Spectral gap of a quantum graph with ten vertices and 16 wires

The wires are AB, AC, AI, BD, BE, BJ, CE, CH, DF, DG, EI, FH, FJ, GI, GJ, HI of length 1. The Hamiltonian is −d²/dx², with ψ continuous and outgoing slopes that add up to zero at each vertex, so λ₁ = 0. Bound the gap λ₂. Does an extra wire raise it or lower it?

Bounds are rounded outwards (lower ones down, upper ones up). Percentages and ratios come from the printed bounds.

No single cut disconnects the graph, so rearrangement compares it with a ring of the same length 16: λ₂ ≥ π²/64 ≥ 0.154.

From above, take ψ linear on each wire, with A = 5, B = −1, C = 7, D = −6, E = 5, F = −5, G = −5, H = 3, I = 3, J = −6.

wire | ℓ | ∫ψ′² | ∫ψ | ∫ψ²
AB | 1 | 36 | 2 | 7
AC | 1 | 4 | 6 | 109/3
AI | 1 | 4 | 4 | 49/3
BD | 1 | 25 | −7/2 | 43/3
BE | 1 | 36 | 2 | 7
BJ | 1 | 25 | −7/2 | 43/3
CE | 1 | 4 | 6 | 109/3
CH | 1 | 16 | 5 | 79/3
DF | 1 | 1 | −11/2 | 91/3
DG | 1 | 1 | −11/2 | 91/3
EI | 1 | 4 | 4 | 49/3
FH | 1 | 64 | −1 | 19/3
FJ | 1 | 1 | −11/2 | 91/3
GI | 1 | 64 | −1 | 19/3
GJ | 1 | 1 | −11/2 | 91/3
HI | 1 | 0 | 3 | 9
all | 16 | 286 | 1 | 952/3

With its mean removed, λ₂ ≤ 286/(952/3 − 1²/16) = 13728/15229 ≤ 0.9015.

On all such functions, ∫ψ′² − 0.9∫ψ² has the diagonal (2.1, 2.8, 2.1, 2.1, 2.1, 2.1, 2.1, 2.1, 2.8, 2.1) and the off-diagonals −1.15 for ℓ = 1. Of its pivots 2.10, 2.17, 1.29, 1.40, −0.923, 1.88, 1.85, 2.90, 5.47, 0.0024, one is negative, so these functions' gap exceeds 0.9. The rest of a general ψ vanishes at the vertices, adds its energy without a cross term, and costs at least π². By Cauchy–Schwarz, 1/λ₂ ≤ 1/0.9 + 1/π², so λ₂ ≥ 0.8247. Dividing the wires into equal elements, the same two arguments give:

length | nodes | lower | upper | width/upper | time
1 | 10 | 0.825 | 0.901 | 8.4% | 1 ms
1/2 | 26 | 0.836 | 0.855 | 2.2% | 1 ms
1/4 | 58 | 0.8391 | 0.8437 | 0.55% | 3 ms
1/8 | 122 | 0.8397 | 0.8410 | 0.15% | 8 ms

On a wire of length ℓ, a solution of energy k² is fixed by its end values, which allows an exact count. The number of levels below k² is Σ⌊kℓ/π⌋ plus the number of negative Gaussian pivots of the vertex matrix with diagonal Σ cot kℓ and off-diagonals −1/sin kℓ.

Here every kℓ is below π, so only the pivots count.

k | pivots, A to J | count
0.91651 | 2.30, 2.38, 1.41, 1.54, −1.01, 2.05, 2.03, 3.18, 5.99, 4.8×10⁻⁵ | 1
0.91652 | 2.30, 2.38, 1.41, 1.54, −1.01, 2.05, 2.02, 3.18, 5.99, −0.00015 | 2

The count alone gives 0.839990 ≤ λ₂ ≤ 0.840009, and its lower bound is 5.5 times the first one.

An extra wire adds both a connection and some length. The same count is repeated for four of the 45 pairs of vertices, starting where the trial ψ differs most.

added | ℓ | trial ψ at its vertices | new λ₂ ≥ | new λ₂ ≤ | change of midpoint
CD | 1 | 7, −6 | 1.1015 | 1.1016 | +31%
CD | 3 | 7, −6 | 0.84618 | 0.84619 | +0.74%
CD | 8 | 7, −6 | 0.18987 | 0.18988 | −77%
DH | 1 | −6, 3 | 0.91858 | 0.91859 | +9.4%
DH | 3 | −6, 3 | 0.73745 | 0.73746 | −12%
DH | 8 | −6, 3 | 0.18709 | 0.18710 | −78%
BJ | 1 | −1, −6 | 0.84566 | 0.84567 | +0.67%
BJ | 3 | −1, −6 | 0.65116 | 0.65118 | −22%
BJ | 8 | −1, −6 | 0.18325 | 0.18326 | −78%
EI | 1 | 5, 3 | 0.80482 | 0.80483 | −4.2%
EI | 3 | 5, 3 | 0.63414 | 0.63415 | −25%
EI | 8 | 5, 3 | 0.18296 | 0.18297 | −78%

Among these, the largest rise is 31%, for CD of length 1, and the largest fall is 78%, for EI of length 8.